Ground-state energy of soft matter in 3 dimensions with the flat-topped repulsion exp(−(r/1.25)³)

Identical classical particles lie in 3 dimensions at mean density 1, with the pair energy v(r) = exp(−(r/1.25)³). They may coincide. Bound e₀, the infimum of the energy per particle e over all periodic configurations, with any cell and any number of particles in it.

Bounds are rounded outwards (lower ones down, upper ones up). Unless stated otherwise, gaps come from the printed bounds.

Poisson summation gives, for any smooth and rapidly falling radial h,
e = [ĥ(0) − h(0)]/2 + ½ Σ n (v − h)(r) + ½ Σ m ĥ(k),
where n is the mean number of partners at distance r, m ≥ 0 is the Bragg intensity at |k| > 0 (1 for each reciprocal vector of a lattice), and transforms use exp(−2πik·x). The first term is Cohn and Kumar's bound if h ≤ v and ĥ ≥ 0. Numerically v̂(0) = 8.181, and v̂ dips to −0.13 at k = 0.69, so h = v isn't allowed. The bcc crystal has its first Bragg shell at 1.122, and putting that at the dip would take (1.122/0.69)³ = 4.3 particles per site.

The best trial crystal from a wider scan, and four of its rivals, with each pair on a site costing v(0) = 1. Both v and e use the unrounded r, and e covers all shells, with the tail bounded.
crystal | per site | first three r (n) on other sites | v(r) | e, at most
fcc | 5 | 1.919 (60), 2.714 (30), 3.324 (120) | 0.0268, 3.57×10⁻⁵, 6.8×10⁻⁹ | 2.8038
ideal hcp | 5 | 1.919 (60), 2.714 (30), 3.134 (10) | 0.0268, 3.57×10⁻⁵, 1.42×10⁻⁷ | 2.8038
bcc | 5 | 1.866 (40), 2.154 (30), 3.047 (60) | 0.0360, 0.00598, 5.14×10⁻⁷ | 2.8088
bcc | 4 | 1.732 (32), 2 (24), 2.828 (48) | 0.0699, 0.0166, 9.30×10⁻⁶ | 2.8186
fcc | 4 | 1.782 (48), 2.52 (24), 3.086 (96) | 0.0552, 0.000277, 2.91×10⁻⁷ | 2.829
Thick alternating slabs of two crystals do better: fcc with 5 per site (volume 0.98 per particle, e ≤ 2.86415) and bcc with 4 per site (volume 1.06 per particle, e ≤ 2.60992). The lever rule gives them 3/4 and 1/4 of the particles, so e₀ ≤ 2.8006.

A certificate of degree 3. With x = 0.4πr² and y = πk²/0.4, the transform takes x, x², x³ times e⁻ˣ to 1.5 − y, 3.75 − 5y + y², 13.125 − 26.25y + 10.5y² − y³ times 0.4^(−3/2) e⁻ʸ. So
h = (0.999 + 0.148x + 0.253x² − 0.0442x³) e⁻ˣ has
ĥ = 0.4^(−3/2) (1.589625 − 0.25275y − 0.2111y² + 0.0442y³) e⁻ʸ.
Interval arithmetic proves h ≤ v and ĥ ≥ 0. It's nearly tight at r = 0 (v = 1.000, h = 0.9990), r = 1.97 (v = 0.01995, h = 0.01990) and k = 0.69 (ĥ = 0.00036). With ĥ(0) = 6.2835 it gives e₀ ≥ 2.64.

Higher degrees, verified in the same way, with the best of five widths. Gaps are relative to the correlation energy, 1.290, by which the upper bound undercuts the 4.091 of uncorrelated particles. The shells (uncertified) are the first with a weight over 0.001 in the relaxed optimum, the cheapest n, m ≥ 0 that obey Poisson's formula to that degree. No configuration need have them.
degree | x/πr² | r (n) | k (m) | lower bound | gap | seconds (for that width)
3 | 0.4 | 0 (3.83), 1.972 (74) | 0.688 (15) | 2.648 | 12% | 0.04
7 | 0.4 | 0 (3.64), 1.909 (63), 3.23 (174) | 0.686 (13.6), 1.155 (34.8) | 2.7166 | 6.5% | 0.06
15 | 0.5 | 0 (3.61), 1.901 (61.9), 3.121 (118) | 0.686 (13.4), 1.126 (25.4) | 2.7236 | 6.0% | 0.08
27 | 0.5 | 0 (3.62), 1.902 (61.9), 3.116 (115) | 0.686 (13.4), 1.124 (24.9) | 2.7239 | 5.9% | 0.2
41 | 0.8 | 0 (3.62), 1.901 (61.9), 3.115 (115) | 0.686 (13.4), 1.124 (24.9) | 2.7239 | 5.9% | 0.3
So 2.7239 ≤ e₀ ≤ 2.8006.

The gap, from unrounded values, shell by shell in the best trial state (within a slab, m is multiplied by its density):
crystal, per site | shell | n or m | share of gap
fcc, 5 | r = 0 | 4 | under 0.1%
fcc, 5 | r = 1.907 | 60 | 0.1%
fcc, 5 | k = 0.642 | 8.16 | 33.6%
fcc, 5 | k = 0.742 | 6.12 | 17.4%
bcc, 4 | r = 0 | 3 | under 0.1%
bcc, 4 | r = 1.766 | 32 | 11.7%
bcc, 4 | k = 0.694 | 11.3 | 0.3%
bcc, 4 | k = 0.981 | 5.66 | 3.4%
The density difference between the slabs, which is intensity near k = 0, supplies 4.9%. Farther shells supply 28.6%.

The last h also proves e₀ ≥ 3.2239ρ − 0.5 at every density ρ. If no two particles are closer than r₀, h ≤ v is only needed beyond it, and degree 41 gives e ≥ 2.7386 for r₀ = 0.1, e ≥ 2.7882 for r₀ = 0.2 and e ≥ 2.8676 for r₀ = 0.3. So no configuration that keeps all particles 0.3 apart can reach e₀.